The transverse-field Ising model on a polyhedron of 16 triangles and 1 quadrilateral, at Γ = 1

With Pauli matrices on 11 sites, H = C − Γ Σ Xᵢ and C = Σ J ZᵢZⱼ over 26 bonds:
J = 1 on the path 1–2–…–11, 1–5, 1–7, 2–5, 2–7, 2–8, 2–9, 3–5, 3–9, 4–9, 4–11, 5–11, 6–11, 7–10, 7–11, 8–10, 9–11
Bound the lowest energy E₀.

Bounds are rounded outwards (lower ones down, upper ones up), and the values g(b) are rounded down before they are summed. Errors come from the printed bounds.

C is least, −10, in 40 configurations, such as {5,7,9} down, which frustrates 1–2, 2–3, 2–8, 3–4, 4–11, 6–11, 8–10, 10–11. So −10 − 11×1 = −21 ≤ E₀ ≤ −11, the energy with every X = 1. Give each site half of its bonds' energy, of size at most ½Σ|J|. Xᵢ anticommutes with that, so E₀ ≥ −2×√(1² + 1.5²) − 4×√(1² + 2²) − 5×√(1² + 3²) ≥ −28.362. That ignores frustration. Sharing out only 0.15C, and bounding the rest by C's minimum, E₀ ≥ −0.85×10 − 2×√(1² + 0.225²) − 4×√(1² + 0.3²) − 5×√(1² + 0.45²) ≥ −20.210.

No off-diagonal element is positive, so E₀ ≥ min Hψ/ψ over configurations, for any ψ > 0 (Barta). Take ψ = r^(C/2) with r = 0.755. If flipping site i raises C by 2bᵢ, then Hψ/ψ = Σ g(bᵢ) with g(b) = −b/2 − 0.755ᵇ, which is at least −3.186 at b = 6, −2.325 at 4, −1.931 at 3, −1.571 at 2, −1.255 at 1, −1 at 0, −0.825 at −1, −0.755 at −2, −0.824 at −3, −1.078 at −4, −2.4 at −6. The worst configuration at each value of C:
C | configurations | down spins of the worst | Hψ/ψ
−10 | 40 | {5,7,9} | 3g(6) + 2g(1) + 6g(0) ≥ −18.068
−8 | 72 | {2,4,6,10} | g(6) + 2g(4) + g(3) + 6g(0) + g(−1) ≥ −16.592
−6 | 194 | {3,4,5,7,9} | g(6) + 4g(2) + 2g(1) + 2g(0) + 2g(−2) ≥ −15.49
−4 | 292 | {1,2,4,10} | 3g(4) + g(1) + 5g(0) + g(−2) + g(−3) ≥ −14.809
−2 | 352 | {3,5,7} | g(6) + g(4) + g(2) + 2g(1) + 2g(0) + 3g(−2) + g(−4) ≥ −14.935
0 | 368 | {2,4,6} | g(6) + g(4) + g(3) + 2g(0) + g(−1) + 4g(−2) + g(−4) ≥ −14.365
2 | 200 | {5,7} | 2g(6) + 2g(1) + 6g(−2) + g(−6) ≥ −15.812
4 | 188 | {1,3,8} | 2g(4) + g(3) + g(0) + 5g(−2) + g(−3) + g(−6) ≥ −14.58
6 | 168 | {1,3,6} | g(4) + 2g(3) + g(0) + 3g(−2) + 4g(−4) ≥ −13.764
8 | 72 | {2,6} | g(6) + g(3) + g(−1) + 4g(−2) + 4g(−4) ≥ −13.274
10 | 44 | {3,5} | g(4) + g(2) + g(0) + 2g(−1) + g(−2) + 4g(−4) + g(−6) ≥ −14.013
12 | 28 | {1,3} | g(4) + g(3) + 3g(−2) + g(−3) + 4g(−4) + g(−6) ≥ −14.057
14 | 16 | {5} | g(6) + 2g(−1) + 2g(−2) + 4g(−4) + 2g(−6) ≥ −15.458
18 | 8 | {3} | g(4) + g(−2) + 2g(−3) + 5g(−4) + 2g(−6) ≥ −14.918
20 | 4 | {1} | g(3) + g(−3) + 7g(−4) + 2g(−6) ≥ −15.101
26 | 2 | {} | 2g(−3) + 4g(−4) + 5g(−6) ≥ −17.96
So Barta's bound is E₀ ≥ −18.068.

The eigenvector certifies −15.58982 ≤ E₀ ≤ −15.58981. It has mean X ≈ 0.68, and weight ≈ 0.56 on the 40 minima of C. Optimized Barta and Rayleigh bounds, with sizes counted after symmetry, and errors from that upper end relative to the 4.58981 that it gains below −11:
  log ψ ∝ C (1 parameter): −18.064 (54%) and −15.168 (9.2%)
  a weight per bond (8 parameters): −17.220 (36%) and −15.329 (5.7%)
  + ZᵢZⱼ at distance 2 (20 parameters): −16.107 (11%) and −15.551 (0.85%)
  + any function of each bᵢ (35 parameters, 0.1 s): −15.740 (3.3%) and −15.578 (0.26%)
Minimizing ⟨H⟩ subject only to ⟨O†O⟩ ≥ 0 needs no enumeration. It gives −16.636 (23%; 65 moments) with O spanned by 1 and single Paulis, −16.514 (20%; 183 moments) with bond ZZ too and −15.654 (1.4%; 1419 moments, 2 s) with all bond strings.

The two simple lower bounds at other fields, each retuned, with wC shared out among the sites and the rest bounded by C's minimum:
Γ | w | anticommutation ≥ | r | Barta ≥ | E₀ ≤
0.25 | 0.05 | −12.56 | 0.6 | −11.84 | −11.04
3 | 0.5 | −40.61 | 0.874 | −37.26 | −34.77
10 | 1 | −113.22 | 0.954 | −111.70 | −110.60